Temple's bound with a proved gap for a 12-site piece of the triangular lattice in the Hubbard model

The sites, with one orbital each, lie on a triangular grid:

 1   2               3
   4   5   6   7   8
     9  10  11  12

The 20 nearest-neighbour bonds are 1–2, 4–5–6–7–8, 9–10–11–12, 1–4, 2–4, 2–5, 3–8, 4–9, 5–9, 5–10, 6–10, 6–11, 7–11, 7–12 and 8–12. The Hamiltonian is H = −t Σ hᵢⱼ + U Σ nᵢ↑nᵢ↓, where hᵢⱼ = Σσ (c†ᵢσ cⱼσ + h.c.) hops along a bond. Here t = 1 and U = 4, so energies are in units of t.

With five electrons and total spin 1/2, this finite lattice model has 8,580 multiplets, with energies E₀ ≤ E₁ ≤ …. We bound E₀ from both sides, using only products of the Hamiltonian with vectors.

Bounds are rounded outwards: lower ones (including Temple's ρ) down, and upper ones (the mean energies) up. Differences and percentages come from the printed numbers.

Temple's inequality says that a state with mean energy m and variance σ² gives E₀ ≥ m − σ²/(ρ − m), provided that m < ρ ≤ E₁. It follows from ⟨(H − E₀)(H − ρ)⟩ ≥ 0. A Ritz value for E₁ is an upper bound, so it can't serve as ρ. But the repulsion is positive, so no level Eⱼ falls as U grows, and at U = 0 all are known. The one-electron levels are −3.7344, −2.8396, −1.6584, −0.7656, −0.1133, 0.3135, 0.6553, 1, 1.3661, 1.6393, 2.0305 and 2.1066. Listing their occupations from the lowest up, the free doublets begin:

level | occupations | energy
E₀ | 221 | −14.8064
E₁ | 2201 | −13.9136
E₂ | 212 | −13.6252
E₃ | 22001 | −13.2613
E₄ | 220001 | −12.8345
E₅–E₆ | 2111 | −12.7324

The free E₁ gives ρ = −13.914, but at U = 4 the best trial state has m = −13.3089395, which is above it. So start from E₄ ≥ −12.835 and raise U in steps, with the start and the steps planned from the numerical low spectrum up to the final U. Eⱼ ≥ x means that at most j levels lie below x, so finding i of them in a window under x leaves at most j − i below the window, there and at all larger U. Residuals verify each value to 10⁻⁴ (0.3 s in all, without the planning).

U | known | eigenvalues found below that | conclusion
0.85 | E₄ ≥ −12.835 | −12.8571 | E₃ ≥ −12.858
1.7 | E₃ ≥ −12.858 | −12.8632 | E₂ ≥ −12.864
2.8 | E₂ ≥ −12.864 | −12.8676 | E₁ ≥ −12.868

So ρ = −12.868 is valid at U = 4, whereas such a chain from E₂ or E₃ is estimated to end near −13.63 or −13.29. The trial states are Lanczos vectors grown from the free ground doublet, which has Σ⟨nᵢ↑nᵢ↓⟩ = 0.0185 + 0.0429 + 0.0011 + 0.0746 + 0.0722 + 0.0450 + 0.0721 + 0.0367 + 0.0237 + 0.0474 + 0.0543 + 0.0471 = 0.5356, and so m ≈ −14.8064 + 4×0.5356. The tridiagonal matrix begins with −12.66, −2.81, 2.22, −1.12, −2.00 on its diagonal and 2.46, 3.20, 7.06, 5.34 beside it. Lehmann's bound is Temple's for the vector of the same Krylov space that makes it highest. Widths are shares of the 0.645 that m gains in all.

Lanczos steps | m ≥ E₀ | σ² | ρ − m | Temple | width | Lehmann | width
0 | −12.664 | 6.07 | −0.204 | no bound | – | no bound | –
1 | −13.245 | 0.539 | 0.377 | −14.68 | 222% | −14.58 | 207%
2 | −13.282 | 0.125 | 0.414 | −13.59 | 48% | −13.53 | 38%
3 | −13.296 | 0.0462 | 0.428 | −13.41 | 18% | −13.370 | 11%
4 | −13.3025 | 0.0290 | 0.4345 | −13.370 | 10% | −13.336 | 5.2%
6 | −13.3071 | 0.00771 | 0.4391 | −13.325 | 2.8% | −13.3147 | 1.2%
8 | −13.3083 | 0.00208 | 0.4403 | −13.3131 | 0.74% | −13.3103 | 0.31%
10 | −13.30873 | 0.000827 | 0.44073 | −13.3107 | 0.31% | −13.30935 | 0.096%
12 | −13.3088878 | 0.000257 | 0.4408878 | −13.30948 | 0.092% | −13.30909 | 0.031%
15 | −13.308932 | 0.0000362 | 0.440932 | −13.309015 | 0.013% | −13.308963 | 0.0048%
20 | −13.3089395 | 0.00000074 | 0.4409395 | −13.308942 | 0.00039% | −13.308941 | 0.00023%

Taking E₀ ≈ −13.3089395, after two steps the upper bound is off by 0.027 and Temple's by 0.28. The inequality allows the admixed states to sit at ρ, 0.441 above E₀, while their typical excitation energy σ²/(m − E₀) is 0.125/0.027 ≈ 4.6. The numerical E₁ ≈ −12.575 in place of ρ would narrow Temple's last bracket by a factor of 1.66. Temple's last bound is −13.308942, and Lehmann's best gives −13.308941 ≤ E₀ ≤ −13.3089395. This doublet is nondegenerate, with the next at least 0.4409395 higher.